Casimir bounds for Fe₈ as a sulfide-bridged trigonal prism with both ends capped

Sites 1…7 are Fe³⁺ (s = 5/2); site 8 is Fe²⁺ (s = 2). H = Σ J Sᵢ·Sⱼ over 15 bonds (model values, cm⁻¹):
J = 400 on 1–2, 1–3, 1–4
J = 300 on 2–5, 3–6, 4–7
J = 250 on 2–3, 2–4, 3–4, 5–6, 5–7, 6–7
J = 150 on 5–8, 6–8, 7–8
Bound E₀, the lowest of its 1,399,680 energies, by splitting H into solvable pieces.

Bounds are rounded outwards (lower ones down, upper ones up). Gaps, the slack and its shares come from the printed numbers.

If H is a sum of pieces, E₀ is at least the sum of their lowest eigenvalues. S(A) sums the spins on the sites A, so S(A)² = Σ s(s+1) + 2Σ Sᵢ·Sⱼ. Two such spins of sizes a and b, coupled to c (written a ⊗ b → c), have S(A)·S(B) = [c(c+1) − a(a+1) − b(b+1)]/2. Images are under the 6 symmetries generated by (3 4)(6 7) and (2 3)(5 6).

Minimizing each bond, E₀ ≥ −3×400×(5/2)×(5/2 + 1) − 6×250×(5/2)×(5/2 + 1) − 3×300×(5/2)×(5/2 + 1) − 3×150×2×(5/2 + 1) = −34650. That would need S₂·S(1,3,4,5) = −4×8.75 = −35, below its minimum −27.5.

A star is a site with some of its neighbours. A linear program shares the couplings among stars:
  125 S₂·S(1,3,4,5) ≥ −125×(5/2)×(10 + 1) = −3437.5; likewise S₃·S(1,2,4,6) and S₄·S(1,2,3,7)
  125 S₅·S(2,6,7,8) ≥ −125×(5/2)×(19/2 + 1) = −3281.25; likewise S₆·S(3,5,7,8) and S₇·S(4,5,6,8)
  225 S₁·S(2,3,4) ≥ −225×(5/2)×(15/2 + 1) = −4781.25
  25 S₈·S(5,6,7) ≥ −25×2×(15/2 + 1) = −425
  50 S₂·S(1,5) ≥ −50×(5/2)×(5 + 1) = −750; likewise S₃·S(1,6) and S₄·S(1,7)
Pairs in several pieces get their full J: 225 + 125 + 50 = 400 on 1–2; 2×125 = 250 on 2–3, 5–6; 2×125 + 50 = 300 on 2–5; 125 + 25 = 150 on 5–8 (and pairs equivalent by symmetry). So E₀ ≥ −3×3437.5 − 3×3281.25 − 4781.25 − 425 − 3×750 = −27612.5. No weights do better: ⟨Sᵢ·Sⱼ⟩ = −85/12 on 1–2, 1–3, 1–4; −6.25 on 2–3, 2–4, 3–4; −95/12 on 2–5, 3–6, 4–7; −19/3 on 5–6, 5–7, 6–7; −17/3 on 5–8, 6–8, 7–8 obeys all such inequalities at this energy. But it makes S(1,2,3,4)² = 35 + 2×(−3×85/12 − 3×6.25) = −45, below its minimum 0.

Adding triangles and tetrahedra:
  125 S(1,2,3,4)² ≥ 0
  75 S(5,6,7,8)² ≥ 75×(1/2)×(3/2) = 56.25
  150 S₂·S(1,5) ≥ −150×(5/2)×(5 + 1) = −2250; likewise S₃·S(1,6) and S₄·S(1,7)
  50 S(5,6,7)² ≥ 50×(1/2)×(3/2) = 37.5
  150 S₂·S₅ ≥ −150×(5/2)×(5/2 + 1) = −1312.5; likewise S₃·S₆ and S₄·S₇
Pairs in several pieces get their full J: 250 + 150 = 400 on 1–2; 2×150 = 300 on 2–5; 150 + 100 = 250 on 5–6 (and pairs equivalent by symmetry). Subtract the squares' s(s+1) terms, 875×8.75 + 75×6 = 8106.25. So E₀ ≥ 56.25 − 3×2250 + 37.5 − 3×1312.5 − 8106.25 = −18700. Bicliques such as S(1,2)·S(3,4) gain nothing.

S(A)², S(B)² and S(A)·S(B) commute, so mixed pieces are solvable too, bonded or not:
  69 S(2,3,4)·S(1,5,6,7) + 42.5 S(2,3,4)² + 27.5 S(1,5,6,7)² is least at 15/2 ⊗ 9 → 3/2: 69×(−75) + 42.5×63.75 + 27.5×90 = 9.375
  17 S(1,2)·S(3,4,5) + 18 S(1,2)² + 3.5 S(3,4,5)² is least at 0 ⊗ 1/2 → 1/2: 17×0 + 18×0 + 3.5×0.75 = 2.625 [3 images]
  80 S₅·S(2,6,7,8) + 17.5 S(2,6,7,8)² is least at 5/2 ⊗ 11/2 → 3: 80×(−16.25) + 17.5×35.75 = −674.375 [3 images]
  −111 S₅·S(1,3,4) + 55.5 S(1,3,4)² is least at 5/2 ⊗ 5/2 → 5: −111×6.25 + 55.5×8.75 = −208.125 [3 images]
  −35 S₈·S(2,3,4) + 6.5 S(2,3,4)² is least at 2 ⊗ 9/2 → 13/2: −35×9 + 6.5×24.75 = −154.125
  39 S₁·S(2,5) + 67 S(2,5)² is least at 5/2 ⊗ 1 → 3/2: 39×(−3.5) + 67×2 = −2.5 [3 images]
Pairs in several pieces get their full J: 2×111 + 69 + 39 + 36 + 2×17 = 400 on 1–2; 55 + 39 + 17 − 111 = 0 on 1–5; 111 + 85 + 2×17 + 13 + 7 = 250 on 2–3; 134 + 80 + 69 + 17 = 300 on 2–5; 69 + 35 + 7 − 111 = 0 on 2–6; 35 − 35 = 0 on 2–8; 2×80 + 55 + 35 = 250 on 5–6; 80 + 2×35 = 150 on 5–8 (and pairs equivalent by symmetry). Subtract the squares' s(s+1) terms, 1455.5×8.75 + 52.5×6 = 13050.625. So E₀ ≥ 9.375 + 3×2.625 − 3×674.375 − 3×208.125 − 154.125 − 3×2.5 − 13050.625 = −15842.5.

Any state's mean energy bounds E₀ from above. A collinear state with 3, 4, 5, 8 down frustrates 1–2, 3–4, 5–8, 6–7 and gives −2×2500 − 3×1875 − 4×1562.5 − 2×750 + 750 + 2×1562.5 + 2500 = −12000. In a coupled state Sᵢ acts as gᵢS(A) (projection theorem), with g = 1 at first. Joining A to B adds the energy K times the product S(A)·S(B), where K = Σ J gᵢgⱼ over the bonds between them:
  Align S(1,5) to 5: g = 1/2.
  Align S(3,7) to 5: g = 1/2.
  Align S(4,6) to 5: g = 1/2.
  S(3,7) with S(4,6), 5 ⊗ 5 → 1: product (2 − 30 − 30)/2 = −29, K = 2×250×(1/2)×(1/2) + 2×300×(1/2)×(1/2) = 275, energy −7975; g scales by 1/2 and 1/2.
  S(3,4,6,7) with S₈, 1 ⊗ 2 → 3: product (12 − 2 − 6)/2 = 2, K = 2×150×(1/4) = 75, energy 150; g scales by (2 + 2)/12 = 1/3 and 2/3.
  S(1,5) with S₂, 5 ⊗ 5/2 → 5/2: product (8.75 − 30 − 8.75)/2 = −15, K = 400×(1/2) + 300×(1/2) = 350, energy −5250; g scales by (30 − 15)/8.75 = 12/7 and −5/7.
  S(1,2,5) with S(3,4,6,7,8), 5/2 ⊗ 3 → 1/2: product (0.75 − 8.75 − 12)/2 = −10, K = 2×400×(1/12)×(6/7) + 2×250×(−5/7)×(1/12) + 2×250×(1/12)×(6/7) + 150×(2/3)×(6/7) = 3125/21, energy −31250/21.
So E₀ ≤ −7975 + 150 − 5250 − 31250/21 < −14563, with S = 1/2.

method | certified E₀ | relative gap to −15040
15 bonds | ≥ −34650 | 130%
+ 74 stars | ≥ −27613 | 84%
+ 10 triangles and tetrahedra | ≥ −18700 | 24%
+ 9 bicliques | ≥ −18700 | 24%
14 pieces as above | ≥ −15843 | 5.3%
best mixed pieces found (0.1 s) | ≥ −15827 | 5.2%
SDP, ⟨O†O⟩ ≥ 0 for O linear in the spins (9 moments, <0.1 s) | ≥ −17191 | 14%
SDP, O quadratic (100 moments, 0.1 s) | ≥ −15345 | 2.0%
collinear | ≤ −12000 | 20%
coupled | ≤ −14563 | 3.2%
matrix-product state (80 multiplets kept, S = 1/2, 3 s) | ≤ −15040 | 0

Uncertified ⟨Sᵢ·Sⱼ⟩, averaged over images, in the matrix-product state (coupled state in brackets): −3.54 (−2.98) on 1–2, −1.54 (−2.02) on 2–3, −7.50 (−7.33) on 2–5, −2.69 (−2.89) on 5–6, −1.94 (−1.57) on 5–8. The last split's slack, −15040 + 15842.5 = 802.5, divides among its pieces by how far their means in that state (from unrounded correlations) exceed their minima:
piece | mean | minimum | share with images
39 S₁·S(2,5) + 67 S(2,5)² | 103 | −2.5 | 39%
−111 S₅·S(1,3,4) + 55.5 S(1,3,4)² | −132 | −208.125 | 28%
80 S₅·S(2,6,7,8) + 17.5 S(2,6,7,8)² | −647 | −674.375 | 10%
17 S(1,2)·S(3,4,5) + 18 S(1,2)² + 3.5 S(3,4,5)² | 28 | 2.625 | 9%
−35 S₈·S(2,3,4) + 6.5 S(2,3,4)² | −102 | −154.125 | 6%
69 S(2,3,4)·S(1,5,6,7) + 42.5 S(2,3,4)² + 27.5 S(1,5,6,7)² | 58 | 9.375 | 6%
Rounding makes the shares total 98%.